The head of the 3 ← 0 band of ¹⁰B¹²⁷I

For the ¹Σ⁺ state of ¹⁰B¹²⁷I, let ρ = r/(2.141 Å) > 0 be the scaled bond length and z = 1 − 1/ρ. At rotational quantum number J, in cm⁻¹,

H_J = 0.3963(−d²/dρ² + J(J + 1)/ρ²) + V, V = 231200z² − 230000z³ − 94000z⁴ − 183000z⁵ + 4300000z⁶.

The constant B = 0.3963 belongs to the reduced mass 9.2807 u. V was fitted to CCSD(T)/def2-TZVPP energies from 1.88 to 2.58 Å (rms error 2 cm⁻¹ about its unrounded minimum) and made to keep a single well outside that range; the rounded numbers define H_J.

Its eigenvalues are E(v, J), v = 0, 1, …. The R branch has lines R(J) = E(3, J + 1) − E(0, J). Find a J at which they stop rising and turn back, and prove it. All claims are about this model, not about experiment.

Bounds, including derived ones, are rounded outwards (lower ones down, upper ones up). Widths come from the rounded bounds, not all of which are printed.

An uncertified grid solution has rotational constants B₀ = 0.394744 and B₃ = 0.385425. With m = J + 1 the lines are then near 1777.04 + 0.780169m − 0.009319m², highest at J ≈ 40.9. The centrifugal term −4Dm³, with D = 0.3963²/231200 = 6.79×10⁻⁷, moves this to 40.1, and the grid's own lines peak at J = 40. A proof needs opposite signs for

R(40) − R(39) = E(3, 41) − E(3, 40) − E(0, 40) + E(0, 39),
R(41) − R(40) = E(3, 42) − E(3, 41) − E(0, 41) + E(0, 40).

Upper bounds alone decide neither. Sharp lower bounds up to v = 3 need a rough one on v = 4. Sturm's theorem gives V ≥ 184000(z − 0.002)² − 4 on z < 1. This Kratzer potential has the exact levels 184000·0.998²·(1 − g/n²) − 4, with g = 184000/0.3963 = 464294.726 and n = v + ½ + √(g + (J + ½)²). Hence E(4, 39) ≥ 2994.6 (n = 687.035696), E(4, 40) ≥ 3025.3 (n = 687.094298), E(4, 41) ≥ 3056.8 (n = 687.154361) and E(4, 42) ≥ 3089.1 (n = 687.215882).

At J = 41, the 4 functions ρ^(754.2 + k) exp(−745ρ), k = 0, 1, 2, 3, have Ritz values θ = 979.6688, 1573.2894, 2160.5674, 2741.6628, rounded up. The residuals (H − θᵢ)φᵢ of the Ritz vectors have the Gram matrix

G ≈ [15.0622, −72.1923, 3.57660, 5.71912; −72.1923, 355.012, −104.776, 36.5093; 3.57660, −104.776, 930.955, −301.806; 5.71912, 36.5093, −301.806, 1785.23].

The distances to 3056.8 are d = 2077.13, 1483.51, 896.233, 315.137. Lehmann's lower bounds are the eigenvalues of the matrix form of Temple's formula,

θᵢδᵢⱼ − Gᵢⱼ/√(dᵢdⱼ) ≈ [979.6615, 0.0411, −0.0026, −0.0071; 0.0411, 1573.0500, 0.0909, −0.0534; −0.0026, 0.0909, 2159.5287, 0.5679; −0.0071, −0.0534, 0.5679, 2735.9978],

namely E(0, 41) ≥ 979.6615, E(1, 41) ≥ 1573.0500, E(2, 41) ≥ 2159.5281 and E(3, 41) ≥ 2735.9983.

The table's first two rows take their upper bounds from ρ^754.2 to ρ^757.2, times exp(−745ρ), and each later row adds one power at either end. Widths of enclosures are relative to 2B = 0.7926, the spacing of lines near the band's origin. Bounds that are not printed are kept to 7 decimals. Lehmann's times leave out optimizing the Kratzer potential and the exponents.

lower bounds | width of E(0, 41) | width of E(3, 41) | R(40) − R(39) | R(41) − R(40) | time
Kratzer | 4950% | 26500% | [−250, 250] | [−250, 250] | 300 ms
Lehmann, 4 functions | 0.92% | 715% | [−6, 6] | [−6, 6] | 30 ms
Lehmann, 6 functions | 0.0019% | 694% | [−6, 6] | [−6, 6] | 30 ms
Lehmann, 8 functions | 1.3×10⁻⁵% | 1.3% | [0.002, 0.023] | [−0.017, 0.004] | 30 ms
Lehmann, 10 functions | 1.3×10⁻⁵% | 0.018% | [0.01254, 0.01282] | [−0.00673, −0.00641] | 40 ms
Lehmann, 12 functions | 1.3×10⁻⁵% | 0.00087% | [0.012684, 0.012698] | [−0.006568, −0.006553] | 60 ms

Both signs are first decided with 10 functions. The last row gives

J | E(0, J) | E(3, J + 1) | R(J)
39 | [916.0750264, 916.0750265] | [2709.2398911, 2709.2398978] | [1793.1648646, 1793.1648714]
40 | [947.4806785, 947.4806786] | [2740.6582340, 2740.6582409] | [1793.1775554, 1793.1775624]
41 | [979.6624453, 979.6624454] | [2772.8334401, 2772.8334470] | [1793.1709947, 1793.1710017]

So the R branch of ¹⁰B¹²⁷I turns back at J = 40, about 16.1 cm⁻¹ above the band's origin. The rigid estimate 40.9 is 1 line too late, and the corrected one, 40.1, names the right line.

Gaps and ratios use the printed bounds unless stated. Intermediate decimals and uncertified values are each rounded from full precision, but the formula for the lines and both estimates of J use the printed constants.